Delsarte–Yudin bounds for 49 particles on the sphere S² with the softened repulsion 1/(r² + 0.3)³

N = 49 classical particles lie on the unit sphere in ℝ³, and r is the chord between two. The energy E sums 1/(r² + 0.3)³ over all 1176 pairs, and E₀ is its minimum.

Bounds are rounded outwards (lower ones down, upper ones up). Gaps come from the printed bounds, and shares of the gap are rounded so that they add up.

With t = x·y = 1 − r²/2, a pair has f(t) = 1/(2.3 − 2t)³. The zonal polynomials of S² are P₁ = t, P₂ = (3t² − 1)/2, P₃ = (5t³ − 3t)/2, P₄ = (35t⁴ − 30t² + 3)/8, P₅ = (63t⁵ − 70t³ + 15t)/8, P₆ = (231t⁶ − 315t⁴ + 105t² − 5)/16, P₇ = (429t⁷ − 693t⁵ + 315t³ − 35t)/16, … By the addition theorem, each structure factor S_k = 1 + (2/49) Σ_pairs P_k(t) is a sum of squares. For h = Σ c_k P_k,
E = 1200.5 c₀ − 24.5 h(1) + Σ_pairs (f − h) + 24.5 Σ_(k≥1) c_k S_k,
so E₀ ≥ 1200.5 c₀ − 24.5 h(1) if h ≤ f and c₁, c₂, … ≥ 0.

Where should h touch f? The uniform moments are ⟨t^j⟩ = 0, 1/3, 0, 1/5, 0, 1/7, 0, 1/9, 0, … If S₁ to S_m vanished, a particle's 48 partners would have Σ t^j = 49⟨t^j⟩ − 1 = −1, 46/3, −1, 44/5, −1, 6, −1, 40/9, −1, … up to j = m. Rule m, the Gauss or Radau quadrature for these sums, puts w partners at each root t of a polynomial. As f's derivatives are nonnegative, its Hermite interpolant there is an h ≤ f. Each has c_k ≥ 0, and proves E₀ ≥ 24.5 Σ w f. The last column is the rule's own 1 + Σ w P_(m+1)(t), which no real configuration can make negative. The table skips some m, and its entries are calculated from the unrounded t and w.
m | polynomial | t (w) | f(t) | lower bound | S_(m+1)
1 | 48t + 1 | −0.021 (48) | 0.07788 | 91 | −23
2 | (t + 1)(141t − 43) | −1 (11.98), 0.305 (36.02) | 0.01258, 0.2072 | 186 | −25
3 | 135t² + 6t − 43 | −0.587 (23.94), 0.543 (24.06) | 0.02385, 0.5578 | 342 | −17
4 | (t + 1)(215t² − 74t − 43) | −1 (5.31), −0.307 (24.51), 0.651 (18.18) | 0.01258, 0.04041, 1.008 | 474 | −18
7 | 1155t⁴ + 140t³ − 930t² − 60t + 87 | −0.866 (8.23), −0.362 (15.45), 0.297 (15.52), 0.810 (8.79) | 0.01526, 0.03616, 0.2011, 3.185 | 779.0 | −10
9 | 1512t⁵ + 315t⁴ − 1540t³ − 210t² + 300t + 15 | −0.911 (5.51), −0.562 (11.15), −0.049 (13.31), 0.469 (11.45), 0.844 (6.59) | 0.01428, 0.02492, 0.07253, 0.3966, 4.359 | 846.8 | −7.0
10 | (t + 1)(627t⁵ − 105t⁴ − 570t³ + 70t² + 95t − 5) | −1 (1.26), −0.817 (7.28), −0.433 (11.12), 0.052 (12.1), 0.515 (10.15), 0.851 (6.09) | 0.01258, 0.01643, 0.03152, 0.09430, 0.4875, 4.673 | 857.84 | −5.0
11 | 429t⁶ + 198t⁵ − 495t⁴ − 180t³ + 135t² + 30t − 5 | −0.941 (3.65), −0.704 (7.8), −0.326 (10.41), 0.117 (10.95), 0.538 (9.33), 0.854 (5.86) | 0.01367, 0.01962, 0.03887, 0.1135, 0.5466, 4.815 | 861.67 | 0
The rule for m = 12 is the same. Rule 11 has S₁₃ = 12, S₁₄ = 1.7, S₁₅ = −4.6, S₁₆ = 1.0, S₁₇ = −0.60.

For an explicit h of degree 7, round the nodes to −0.9, −0.9, −0.4, −0.4, 0.3, 0.3, 0.8, 0.8 (doubled where h is tangent). Calculated unrounded and shown to 4 decimals, f's divided differences are
order 0: 0.0145, 0.0145, 0.0336, 0.0336, 0.2035, 0.2035, 2.9155, 2.9155
order 1: 0.0212, 0.0381, 0.065, 0.2428, 0.7184, 5.4238, 24.9896
order 2: 0.0338, 0.0537, 0.2541, 0.6794, 9.4109, 39.1315
order 3: 0.0399, 0.167, 0.6076, 7.2763, 59.4413
order 4: 0.1059, 0.3672, 5.5572, 43.4709
order 5: 0.2177, 3.053, 31.5947
order 6: 1.6678, 16.7893
order 7: 8.895
h = 0.0145 + 0.0212(t + 0.9) + 0.0338(t + 0.9)² + 0.0399(t + 0.9)²(t + 0.4) + 0.1059(t + 0.9)²(t + 0.4)² + 0.2177(t + 0.9)²(t + 0.4)²(t − 0.3) + 1.6678(t + 0.9)²(t + 0.4)²(t − 0.3)² + 8.895(t + 0.9)²(t + 0.4)²(t − 0.3)²(t − 0.8)
= 0.0156 + 0.2777t + 1.6527t² + 0.2605t³ − 6.9696t⁴ − 2.3174t⁵ + 12.3418t⁶ + 8.895t⁷
= 0.9357 + 2.4058 P₁ + 2.9962 P₂ + 2.8479 P₃ + 2.2537 P₄ + 1.5303 P₅ + 0.8548 P₆ + 0.3317 P₇.
Here f − h = (t + 0.9)²(t + 0.4)²(t − 0.3)²(t − 0.8)² f⁽⁸⁾(ξ)/40320 ≥ 0, h(1) = 14.156 and E₀ ≥ 776.

Rule 11 violates S₁₅ ≥ 0. Linear programs go further, with h ≤ f proved in interval arithmetic.
degree | k > 11 held at S_k ≈ 0 | nearest shells t (w) with w ≥ 0.01, uncertified | lower bound | next S_k ≤ −0.002 (k ≤ 32) | seconds
15 | 15 | 0.141 (10.11), 0.543 (9.12), 0.854 (5.83) | 862.11 | S₁₆ = −2.8 | 0.06
16 | 15, 16 | 0.159 (8.95), 0.545 (9.02), 0.854 (5.82) | 862.19 | S₁₇ = −4.6 | 0.06
17 | 15, 16, 17 | 0.279 (4.09), 0.555 (8.38), 0.855 (5.77) | 862.71 | S₁₈ = −2.3 | 0.05
18 | 15, 16, 17, 18 | 0.343 (3.25), 0.56 (7.93), 0.855 (5.75) | 862.80 | S₁₉ = −3.7 | 0.05
32 | 15, 16, 17, 18, 19, 20, 21, 29, 30, 31, 32 | 0.481 (5.34), 0.597 (4.42), 0.856 (5.68) | 863.29 | – | 0.1

The best of 1000 numerical descents has, numerically, the point group C3, 17 kinds of site and the Delaunay coordinations 5 (×12), 6 (×37), with t from −0.994 to 0.880. Its verified energy gives 863.29 ≤ E₀ ≤ 867.22. Random positions average 1625.4, so the correlation energy (the amount that the upper bound saves) is 758.2. Relative to the correlation energy, the gap is 102% at degree 1, 90% at 2, 69% at 3, 52% at 4, 12% at 7, 2.7% at 9, 1.2% at 10, 0.73% at 11, 0.67% at 15, 0.66% at 16, 0.59% at 17, 0.58% at 18 and 0.52% at 32.

Of the remaining gap of 3.93, Σ (f − h) supplies 46.9% (all shares are uncertified, and from unrounded values). Here the trial's pairs are assigned to the relaxed optimum's nearest shell in t, for the first 7 of 12:
r | partners, relaxed | partners, trial | share of gap
0.537 | 5.68 | 5.76 | 33.2%
0.898 | 4.42 | 4.29 | 1.8%
1.019 | 5.34 | 5.63 | 0.2%
1.239 | 1.38 | 2.08 | under 0.1%
1.320 | 6.06 | 5.02 | under 0.1%
1.411 | 3.76 | 3.92 | under 0.1%
1.575 | 3.21 | 2.94 | under 0.1%
The S_k supply 53.1%, with 22.5% from those that the next table leaves out. Forbidding P_k at degree 32 adds the last column to the relative gap. A 0 means zero within the solvers' tolerance.
k | c_k | relaxed S_k | trial S_k | share of gap | loss
1 | 3.08 | 0 | 7.0×10⁻⁸ | under 0.1% | 110%
2 | 3.97 | 0 | 0.00019 | 0.5% | 98%
8 | 0.802 | 0 | 0.021 | 10.7% | 8.9%
9 | 0.432 | 0 | 0.022 | 5.9% | 4.6%
10 | 0.184 | 0 | 0.032 | 3.7% | 1.9%
11 | 0.0636 | 0 | 0.12 | 4.8% | 0.45%
12 | 0 | 2.3 | 3.7 | 0% | 0
13 | 0 | 8.3 | 5.6 | 0% | 0
14 | 0 | 0.44 | 0.64 | 0% | 0
15 | 0.0215 | 0 | 0.37 | 5.0% | 0.11%

No slack term can exceed the gap, so a ground state has every r ≥ 0.26 (by interval bounds on the last f − h; the trial's least is 0.490) and S₁ ≤ 3.93/(24.5c₁) ≤ 0.053, or |Σx| ≤ 1.7.